Lehmann's bounds on three ³E′ levels of He₃⁴⁺ (equilateral triangle, R = 0.8 bohr)

Two electrons move in the continuum around fixed nuclei: He(1), He(2) and He(3) form an equilateral triangle of side R, where R = 0.8. In atomic units Ĥ = h₁ + h₂ + 1/r₁₂, with h = −∇²/2 − 2/r_He(1) − 2/r_He(2) − 2/r_He(3). Energies omit the nuclear repulsion, 3·4/0.8 = 15. The point group is D3h, with He(1) at (0.46, 0, 0), He(2) at (−0.23, 0.40, 0) and He(3) at (−0.23, −0.40, 0). In the sector ³E′ (transforming like x), the levels are E₀ ≤ E₁ ≤ …, with each multiplet counted once. Enclose the lowest few together.

Energy bounds are rounded outwards (lower ones and ρ down, upper ones up), and certified gaps are rounded up. Heights above E₀ and their percentages come from the printed bounds.

The states of h below −0.84 are counted by the eigenvalues above 1 of its Birman–Schwinger kernel. Expanding that in 1950 Sturmians, with a bound on the rest, shows that eigenvalue number 31 is at most 0.946, so there are only 30: 7×a₁′ + 6×e′ + 4×a₂″ + 3×e″ + a₂′. Gaussian orbitals |i⟩ approximate those, and 2×e′ + e″ + 2×a₁′ + a₂″ more, marked °, allow for correlation. Bounds on their residuals prove h ≥ Σ eᵢ|i⟩⟨i| − 0.84(1 − P), where P projects on all 39. These are the main ones used below, with their radius about the centre of charge and their e:

orbital | √⟨r²⟩ | e
1a₁′ | 0.631 | −7.862
1e′ | 0.939 | −4.576
2e′ | 1.8 | −2.134
3e′ | 2.3 | −1.938
4e′ | 3.6 | −1.179
5e′ | 3.2 | −1.116
6e′ | 4.1 | −1.092
7e′° | 1.9 | −0.391

Without repulsion a configuration has its bare energy, the sum of its e. A state with an electron outside P is only known to lie above −7.862 − 0.84 = −8.702, a ceiling on every bound from these orbitals. Bazley's projection restores part of the repulsion: by Cauchy–Schwarz, 1/r₁₂ is at least the operator that is (Q r₁₂ Q)⁻¹ on a set Q of configurations and 0 elsewhere, so that replacement lowers every level.

Alone in Q, a configuration is lifted by 1/⟨r₁₂⟩, which is less than its true ⟨1/r₁₂⟩, while the others stay at their bare energies. The lowest few are:

sector | configuration | bare | ⟨r₁₂⟩ | bare + 1/⟨r₁₂⟩ | ⟨1/r₁₂⟩
³E′ | 1a₁′ 1e′ | −7.862 − 4.576 = −12.438 | 1.178 | −11.59 | 0.981
³E′ | 1a₁′ 2e′ | −7.862 − 2.134 = −9.996 | 1.800 | −9.44 | 0.667
³E′ | 1a₁′ 3e′ | −7.862 − 1.938 = −9.800 | 2.193 | −9.34 | 0.550
³E′ | 1a₁′ 4e′ | −7.862 − 1.179 = −9.041 | 3.460 | −8.75 | 0.373
³E′ | 1a₁′ 5e′ | −7.862 − 1.116 = −8.978 | 3.091 | −8.65 | 0.369
³E′ | 1a₁′ 6e′ | −7.862 − 1.092 = −8.954 | 3.946 | −8.70 | 0.325
³E′ | 1a₁′ 7e′° | −7.862 − 0.391 = −8.253 | 1.548 | −7.61 | 0.992

That projection supplies a ρ ≤ Eₙ. Take the lowest n Ritz functions ψ of K correlated Gaussians, with upper bounds λ and residuals r = (Ĥ − λ)ψ. If their matrix of (Ĥ − x)(Ĥ − ρ) has k negative eigenvalues, then at least k levels lie between x and ρ, so Eₙ₋ₖ > x. That is Lehmann's bound. Even with half its kinetic energy, h is certified to stay above −10.3. So with T the electrons' kinetic energy and any s > 0, Ĥ + c ≥ (T + s)/2 for c = 20.6 + s/2. Dividing the product by Ĥ + c gives a weighted bound, in which (ρ + c)μ takes the place of ‖r‖² when x is near λ, for a certified μ ≥ 2⟨r|(T + s)⁻¹|r⟩. For comparison, "one by one" estimates the gap from applying that to single functions from the top down, each taking as its ρ the better of the result for the level above and Bazley's bound on it.

³E′ has 9·8 (a₁′⊗e′) + 8·7/2 (e′⊗e′) + 8·1 (e′⊗a₂′) + 5·4 (a₂″⊗e″) + 4·3/2 (e″⊗e″) = 134 configurations. With Q made from the lowest orbitals:

orbitals | size of Q | E₀ ≥ | E₁ ≥ | E₂ ≥ | E₃ ≥
3 | 1 | −11.589 | −9.996 | −9.800 | −9.041
5 | 2 | −11.574 | −9.996 | −9.800 | −9.041
9 | 6 | −11.567 | −9.800 | −9.433 | −9.041
13 | 14 | −11.555 | −9.439 | −9.320 | −9.041
18 | 32 | −11.549 | −9.424 | −9.317 | −8.978
30 | 78 | −11.544 | −9.422 | −9.304 | −8.728
35 | 106 | −11.533 | −9.409 | −9.297 | −8.713
39 | 134 | −11.498 | −9.399 | −9.283 | −8.703

Take n = 3, ρ = −8.703, s = 5 and c = 23.1. In brackets is each Ritz value's gap to its weighted lower bound, with both rounded outwards:

K | λ₀ | λ₁ | λ₂ | seconds
6 | −11.341 (6.952) | −9.087 (6.811) | −8.988 (3.626) | 0.5
12 | −11.447 (1.258) | −9.293 (3.046) | −9.185 (2.582) | 1.0
24 | −11.472 (0.107) | −9.362 (0.958) | −9.253 (0.763) | 2.7
48 | −11.479 (0.029) | −9.380 (0.146) | −9.267 (0.149) | 7.9
96 | −11.4811 (0.0038) | −9.383 (0.025) | −9.270 (0.028) | 27
192 | −11.48143 (0.00054) | −9.3835 (0.0040) | −9.2706 (0.0047) | 100

At K = 192, the certified gaps compare with the estimates from the matrix's diagonal alone:

level | ‖r‖²/(ρ − λ) | unweighted gap | μ(ρ + c)/(ρ − λ) | weighted gap | one by one
E₀ | 0.535/2.77843 ≈ 0.19 | 0.20 | 0.000102·14.397/2.77843 ≈ 0.00053 | 0.00054 | 0.00067
E₁ | 0.574/0.6805 ≈ 0.84 | 0.92 | 0.000181·14.397/0.6805 ≈ 0.0038 | 0.0040 | 0.023
E₂ | 0.538/0.5676 ≈ 0.95 | 0.88 | 0.000182·14.397/0.5676 ≈ 0.0046 | 0.0047 | 0.0046

level | leading configurations (uncertified) | best enclosure | height above E₀
E₀ | 1a₁′ 1e′ 99% | [−11.48197, −11.48143] | —
E₁ | 1a₁′ 2e′ 86%, 1a₁′ 3e′ 9% | [−9.3875, −9.3835] | [2.09393, 2.09847] (±0.11%)
E₂ | 1a₁′ 3e′ 86%, 1a₁′ 2e′ 9% | [−9.2753, −9.2706] | [2.20613, 2.21137] (±0.12%)